CH⁶⁺ at a bond length of 1: a lower bound from the local energy, built term by term

An electron moves around two fixed nuclei on the z axis: A, of charge 6, at z = −0.5, and B, of charge 1, at z = 0.5. Its distances are a from A and b from B. E is the ground-state energy. In atomic units, without the constant Coulomb energy between A and B,
  H = −∇²/2 + V, with V = −6/a − 1/b.
A large variational calculation gives E ≈ −19.0019 (computed), and the continuum starts at 0. The task is to prove a lower bound without a basis set.

Use the prolate spheroidal coordinates λ = a + b and μ = a − b, and let p = λ² − μ², so that λ ≥ 1, −1 ≤ μ ≤ 1 and V = 10μ/p − 14λ/p. The lowest state is unique and has no nodes, so it is a function of λ and μ. With Δ = ∇²,
  |∇λ|² = 4(λ² − 1)/p, |∇μ|² = 4(1 − μ²)/p, ∇λ·∇μ = 0, Δλ = 8λ/p, Δμ = −8μ/p.

The local energy of φ = exp(−S) is
  W = Hφ/φ = V + ΔS/2 − |∇S|²/2.
For any state ψ of this form, integration by parts gives ⟨ψ|H − W|ψ⟩ = ∫|∇ψ − ψ∇φ/φ|²/2 ≥ 0, so E ≥ inf W (Barta's inequality). Here S must be finite inside the region. It may have cusps, but no kink across a surface, which would add a delta function to W. W is concave in the coefficients of S, so optimizing them is a convex problem with one constraint for each configuration, and only a few constraints are active. Adding a multiple of f to S changes W at the rate Δf/2 − ∇S·∇f. It can raise the best bound by at most its coefficient times the sum of these rates, weighted by the active constraints' Lagrange multipliers. Limits are for ε → 0⁺. Where W diverges, the constraint is that its leading coefficient is not negative, and the rates are those of that coefficient. The rates use the printed coefficients. Multipliers and optimized values are only computed. The multipliers add up to 1, apart from those where W diverges, and negligible ones are left out. “Proved” means that W ≥ the bound, with its denominators cleared, was verified rigorously for all configurations by Bernstein subdivision. Proved bounds are rounded down, and the gaps and their percentages come from the bounds and E as printed.

Start with S = αλ + βμ, for which
  W = −2α²(λ² − 1)/p − 2β²(1 − μ²)/p + 2(2α − 7)λ/p + 2(5 − 2β)μ/p.
With β = 2.5 and α = 3.5, E ≥ −24.5 is proved, which leaves a gap of 5.5 to the computed E.
At the optimum, the active constraints are:
  (1) λ = 1.5, μ = 1 (on the axis, 0.25 from B): W = −2α² + 4.8α − 3.2β − 8.8, multiplier 1
  (2) λ = 1, μ = ε − 1 (at A): εW → 2α + 2β − 12, multiplier 3.1
  (3) λ = 1 + ε, μ = 1 (at B): εW → 2α − 2β − 2, multiplier 1.5
Constraint (1) lies on μ = 1, where
  W = −2α² + 2(5 − 2β)/(λ² − 1) + 2(2α − 7)λ/(λ² − 1).

Each new term comes from a scan of simple ones, with constants sized from the variational wave function. Every candidate in turn is added, with all the coefficients roughly optimized, and one is picked by how much of the gap it closes, with a penalty for a long Δf. The other candidates shown are sampled afterwards, favouring those that gain, but leaving out any that beat it or nearly tie. Pairs of the candidates shown are tried too, though some may be skipped. A pair is kept only if it looks clearly better than those tried that include the term picked and have no tiny coefficient. The search also tries dropping a term that it added earlier, or changing any constant in it. These tries are reported only when they are adopted.

Round 1. About 25 candidates are tried for a term γf, including these:
  f = ln(λ² + μ²), Δf = 8(2 + λ² + μ²)/(λ² + μ²)².
  f = ln(1.5 + μ), Δf = (4(μ² − 1)/(1.5 + μ)² − 8μ/(1.5 + μ))/p.
  f = 1/(6 − μ), Δf = (8(1 − μ²)/(6 − μ)³ − 8μ/(6 − μ)²)/p.
  f = 1/(1.5 − μ), Δf = (8(1 − μ²)/(1.5 − μ)³ − 8μ/(1.5 − μ)²)/p.
One more from the sample is left out, because its weighted sum of rates is unreliable.
With all the coefficients optimized again:
  f | rates at (1), (2), (3) | weighted sum | best γ | bound
  ln(λ² + μ²) | −11, 0, 0 | −11 | no gain (meaning under about 1% of what is left to gain)
  ln(1.5 + μ) | −1.3, 4, −0.8 | 9.9 | 0.61 | −20.33
  1/(6 − μ) | −0.13, 0.041, −0.08 | −0.12 | −50 | −19.25
  1/(1.5 − μ) | −13, 0.32, −8 | −24 | −0.38 | −19.04
Keep 1/(1.5 − μ), so that S = αλ + βμ + γ/(1.5 − μ).
With γ = −0.38, β = 3.049 and α = 3.02, E ≥ −19.039 is proved, which leaves a gap of 0.037.
At the optimum, the active constraints are:
  (1) λ = 1.179, μ = −0.66 (0.26 from A): multiplier 0.7
  (2) λ = 1.18, μ = −1 (on the axis, 0.090 from A): multiplier 0.3
Constraint (2) lies on μ = −1, where
  W = −2α² + 2(50β + 8γ − 125)/(25(λ² − 1)) + 2(2α − 7)λ/(λ² − 1).

Round 2. About 20 candidates are tried for a term δf, including these:
  f = μ², Δf = 8(1 − 3μ²)/p.
  f = ln(3 + λ² − μ²), Δf = (16(λ² − μ² − λ⁴ + μ⁴)/(3 + λ² − μ²)² − 8(2 − 3λ² − 3μ²)/(3 + λ² − μ²))/p.
  f = μ³, Δf = 24(μ − 2μ³)/p.
  f = ln(λ² + μ²).
  f = μ/(0.5 + λ), Δf = (−8μ/(0.5 + λ) − 8λμ/(0.5 + λ)² + 8μ(λ² − 1)/(0.5 + λ)³)/p.
With all the coefficients optimized again:
  f | rates at (1), (2) | weighted sum | best δ | bound
  μ² | 7.98, −20.4 | −0.53 | −0.0031 | −19.036
  ln(3 + λ² − μ²) | −2.0, 6.2 | 0.46 | 0.0075 | −19.035
  μ³ | −10.2, 30.6 | 2.0 | 0.00085 | −19.036
  ln(λ² + μ²) | 3.3, −8.8 | −0.33 | −0.0045 | −19.037
  μ/(0.5 + λ) | −2.8, 5.2 | −0.4 | −0.024 | −19.031
Keep μ/(0.5 + λ), so that S = αλ + βμ + γ/(1.5 − μ) + δμ/(0.5 + λ).
With δ = −0.02, γ = −0.4, β = 3.0634 and α = 3.025, E ≥ −19.032 is proved, which leaves a gap of 0.030.
At the optimum, the active constraints are:
  (1) λ = 1.247, μ = −0.66 (0.29 from A): multiplier 0.82
  (2) λ = 1.11, μ = −1 (on the axis, 0.055 from A): multiplier 0.18

Round 3. About 18 candidates are tried for a term ηf, including these:
  f = μ⁶, Δf = 24(5μ⁴ − 7μ⁶)/p.
  f = ln(λ² + μ²).
  f = ln(0.5 + λ − μ), Δf = (8(λ + μ)/(0.5 + λ − μ) + 4(μ² − λ²)/(0.5 + λ − μ)²)/p.
  f = 1/(1.5 + μ), Δf = (8μ/(1.5 + μ)² + 8(1 − μ²)/(1.5 + μ)³)/p.
With all the coefficients optimized again:
  f | rates at (1), (2) | weighted sum | best η | bound
  μ⁶ | 8.5, −100 | −11 | −0.00029 | −19.0292
  ln(λ² + μ²) | 0.49, −8.6 | −1.1 | −0.022 | −19.0123
  ln(0.5 + λ − μ) | 0.52, −4.2 | −0.33 | −0.089 | −19.0080
  1/(1.5 + μ) | 8.5, −69 | −5.5 | −0.00067 | −19.0294
Keep ln(0.5 + λ − μ), so that S = αλ + βμ + γ/(1.5 − μ) + δμ/(0.5 + λ) + η ln(0.5 + λ − μ).
With η = −0.09, δ = −0.036, γ = −0.484, β = 3.05113 and α = 3.06631, E ≥ −19.0081 is proved, which leaves a gap of 0.0062.
At the optimum, the active constraints are:
  (1) λ = 1.305, μ = −0.83 (0.24 from A): multiplier 0.81
  (2) λ = 1, μ = −0.46 (between A and B, 0.27 from A): multiplier 0.17
  (3) λ = 1.3, μ = −1 (on the axis, 0.15 from A): multiplier 0.02
  (4) λ = 1, μ = ε − 1 (at A): εW → 2α + 2β + 8γ/25 + 20δ/9 − 12, multiplier 0.92
Constraint (2) lies on λ = 1, where
  W = 2(2α − 7)/(1 − μ²) − 2(18β + 20δ − 45)μ/(9(1 − μ²)) + 8η/((1 − μ²)(3 − 2μ)) + 8ημ/((1 − μ²)(3 − 2μ)) − 16γμ/((1 − μ²)(3 − 2μ)²) − 8η/(3 − 2μ)² + 32γ/(3 − 2μ)³ − 2(β + 2δ/3 − 2η/(3 − 2μ) + 4γ/(3 − 2μ)²)².

Round 4. About 16 candidates are tried for a term ζf, including these:
  f = μ³.
  f = ln(0.3 + λ² − μ²), Δf = (16(λ² − μ² − λ⁴ + μ⁴)/(0.3 + λ² − μ²)² − 8(2 − 3λ² − 3μ²)/(0.3 + λ² − μ²))/p.
  f = μ⁶.
  f = μ².
Two more from the sample are left out, because their weighted sums of rates are unreliable.
With all the coefficients optimized again:
  f | rates at (1), (2), (3), (4) | weighted sum | best ζ | bound
  μ³ | −3.8, −12, 17, 6 | 0.74 | 0.0014 | −19.0072
  ln(0.3 + λ² − μ²) | −12, −3.8, −10, 27 | 14 | 0.00044 | −19.0054
  μ⁶ | 9.6, 3.9, −35, −12 | −3.3 | −0.00021 | −19.0075
  μ² | 1.85, 12.7, −11.6, −4 | −0.25 | −0.0056 | −19.0071
Keep ln(0.3 + λ² − μ²), so that S = αλ + βμ + γ/(1.5 − μ) + δμ/(0.5 + λ) + η ln(0.5 + λ − μ) + ζ ln(0.3 + λ² − μ²).
With ζ = 0.0004, η = −0.09, δ = −0.044, γ = −0.462, β = 3.05136 and α = 3.06765, E ≥ −19.0056 is proved, which leaves a gap of 0.0037.

In all, S = 3.06765λ + 3.05136μ − 0.462/(1.5 − μ) − 0.044μ/(0.5 + λ) − 0.09 ln(0.5 + λ − μ) + 0.0004 ln(0.3 + λ² − μ²)
gives E ≥ −19.0056. The gap is 0.067% of the first one, and 0.019% of the binding energy. Optimized, all the terms give −19.0054, and leaving out one that was added earlier would give:
  without 1/(1.5 − μ): −20.44
  without μ/(0.5 + λ): −19.025
  without ln(0.5 + λ − μ): −19.031